A moment bootstrap for the infinite-U Hubbard model on a chain with four-rings and five sites per cell at n = 4/5

Spin-½ electrons move on an infinite one-dimensional lattice with sites A, B, C, D and E in each cell, and the operators c are projected so that no site is doubly occupied. Each cell's bonds, with the far end's cell offset in brackets, are of two types:
  α: A–B, A–E, B–D, D–E
  β: B–C, C–E, B–C(1), E–C(1)
Coordination numbers are 2 for A and D, and 4 for B, C and E.

  H = −Σ_bonds t T_ij,

with T_ij = Σ_σ (c†_iσ c_jσ + h.c.) and n_i = n_i↑ + n_i↓. Here t = 1. There are n = 4/5 electrons per site, or 4 per cell, and e is the ground-state energy per site. Which families of operators raise the lower bound on e most?

Bounds on e are rounded outwards (lower ones down, upper ones up). Gaps and percentages come from the rounded bounds.

For any operators O_a, the matrix ⟨O_a† O_b⟩ is positive semidefinite. The expectation values (moments) of a ground state averaged over the symmetries of H obey this. So the least energy of all symmetric moments that do, and that have the given density, is a lower bound, which a sum of squares certifies. Sites are named by position, so B1 is site B of cell 1. The equations of motion
  [c↑(A0), H] = −[c↑(B0) + c↑(E0)] + 0.5 n(A0) [c↑(B0) + c↑(E0)] − (S(A0)·σ [c(B0) + c(E0)])↑,
  [c↑(B0), H] = −[c↑(A0) + c↑(C0) + c↑(D0) + c↑(C1)] + 0.5 n(B0) [c↑(A0) + c↑(C0) + c↑(D0) + c↑(C1)] − (S(B0)·σ [c(A0) + c(C0) + c(D0) + c(C1)])↑,
  [c↑(C1), H] = −[c↑(B0) + c↑(E0) + c↑(B1) + c↑(E1)] + 0.5 n(C1) [c↑(B0) + c↑(E0) + c↑(B1) + c↑(E1)] − (S(C1)·σ [c(B0) + c(E0) + c(B1) + c(E1)])↑
suggest which O to try, with S_i the spin at i and σ the Pauli matrices.

Positive density matrices on single bonds, kept throughout, give e ≥ −0.69283. At that optimum the amplitudes g = ⟨c†_i↑ c_j↑⟩ around site B have Σg² = 2 × 0.072² + 2 × 0.144² ≈ 0.052, within Pauli's limit ⟨n↑⟩(1 − ⟨n↑⟩) = 0.375 × 0.625 ≈ 0.234. Operators are taken from windows: those of radius 0 to 5, counted in bonds, around the sites B0 C0 hold 2, 8, 13, 18, 23 and 28 sites. Taking as O every c_i and c†_i in the largest window gives −0.66772. That optimum has Σg² = 2 × 0.096² + 2 × 0.113² ≈ 0.044. The site is empty, spin up or spin down with probabilities 0.267, 0.3665 and 0.3665, and Cauchy–Schwarz limits Σg² to 0.267 × 0.3665 ≈ 0.098. With windows of radius 0, 1, 2, 3 and 5 this bound is −0.69283, −0.68437, −0.67087, −0.66844 and −0.66772.

Upper bounds come from trial states. Uncorrelated sites, filled at random, have energy 0. A Fermi sea with one fixed spin direction on each site (a net spin of 0.40 per site) gives e ≤ −0.55626. A matrix-product state of bond dimension 16 gives e ≤ −0.55626, with Sᶻ = 2 per cell. A gap is the distance from a lower bound to −0.55626, relative to the energy 0.55626 gained over the uncorrelated sites.

Each round now tries every remaining family and keeps the best. One-site operators fill the window of radius 3, and the others that of radius 2, which has 18 bonds. Here a pair i, j is a bond; a triple i, j, k is any three connected sites; l is two bonds from i; ñ_i = n_i − 2/3. Adjoints and all spin components are included. The 5-site ρ is the density matrix of the sites A0 B0 C0 D0 E0. A ground state also has ⟨[H, O]⟩ = 0, which is tried for number-conserving O of low degree whose equation needs no new moments. Trials above a size limit were skipped. Each entry is the rise of the rounded lower bound, in percent of the distance 0.11146 from −0.66772 to the upper bound, and 0 stands for anything under 0.05.
family | new moments at first | round 1 | round 2 | round 3 | round 4 | round 5
{n_i, S_i, c†_i c_j} | 211 | 49.3 | 3.8 | 4.9 | 0 | not tried
c_i c_j | 56 | 0 | 4.4 | 6.8 | 0.5 | not tried
ñ_i c_j | 180 | 23.8 | 8.8 | 8.5 | kept | kept
S_i c_j | 255 | 68.8 | kept | kept | kept | kept
S_i S_j | 73 | 0 | 0 | 0 | 0 | not tried
ñ_i ñ_j | 34 | 0 | 0 | 0 | 0 | not tried
ñ_i ñ_j c_k | 1176 | 32.8 | not tried | not tried | not tried | not tried
S_i c_l | 449 | 0.1 | 8.8 | 6.9 | 4.1 | kept
S_i S_l | 143 | 0 | 0 | 0 | 0 | not tried
5-site ρ | 193 | 14.5 | 14.1 | kept | kept | kept
⟨[H, O]⟩ = 0 | 0 | no equations | 0.1 | 0.3 | 0.7 | 0.2
Once S_i c_j is in, the gain from S_i c_l grows from 0.1% to 8.8%. Once S_i c_j is in, the gain from c_i c_j grows from 0% to 4.4%. Most of what {n_i, S_i, c†_i c_j} offered in round 1 is also supplied by S_i c_j.

In the ladder each row adds to those above it. The last columns are some uncertified means at one optimum. Sums and limits use their unrounded values.
added | moments | largest matrix | seconds for this solve alone | lower bound | gap | T_ij on α | T_ij on β | S_i·S_j on α | S_i·S_j on β | Σg² | its Cauchy–Schwarz limit
bonds only | 9 | 2 | <0.1 | −0.69283 | 25% | 0.289 | 0.577 | −0.228 | −0.127 | 0.052 | 0.094
c_i | 49 | 28 | <0.1 | −0.66772 | 20% | 0.384 | 0.451 | −0.189 | −0.169 | 0.044 | 0.098
S_i c_j | 304 | 64 | 0.3 | −0.59106 | 6.3% | 0.348 | 0.391 | 0.076 | 0.076 | 0.034 | 0.093
5-site ρ | 467 | 64 | 0.8 | −0.57532 | 3.4% | 0.336 | 0.383 | 0.116 | 0.081 | 0.032 | 0.093
ñ_i c_j | 740 | 100 | 2 | −0.56587 | 1.7% | 0.343 | 0.364 | 0.130 | 0.101 | 0.031 | 0.094
S_i c_l | 1595 | 146 | 9 | −0.56130 | 0.91% | 0.353 | 0.349 | 0.135 | 0.113 | 0.031 | 0.094
⟨[H, O]⟩ = 0 | 1595 | 146 | 9 | −0.56111 | 0.87% | 0.353 | 0.349 | 0.134 | 0.113 | 0.031 | 0.094

From the bound −0.56111 after round 5, leaving out c_i costs 0.05343; S_i c_j costs 0.04093; ñ_i c_j costs 0.00624; 5-site ρ costs 0.00553; S_i c_l costs 0.00396; ⟨[H, O]⟩ = 0 costs 0.00019.

The gap 0.00485 of the best bound splits among the terms of H by the difference of their uncertified means:
term | coefficient per site | mean in the bound | in the best trial state | part of the gap
T_ij on α bonds | −0.8 | 0.35282 | 0.37287 | −0.0160
T_ij on β bonds | −0.8 | 0.34856 | 0.32245 | 0.0209

Result: −0.56111 ≤ e ≤ −0.55626, a gap of 0.87%.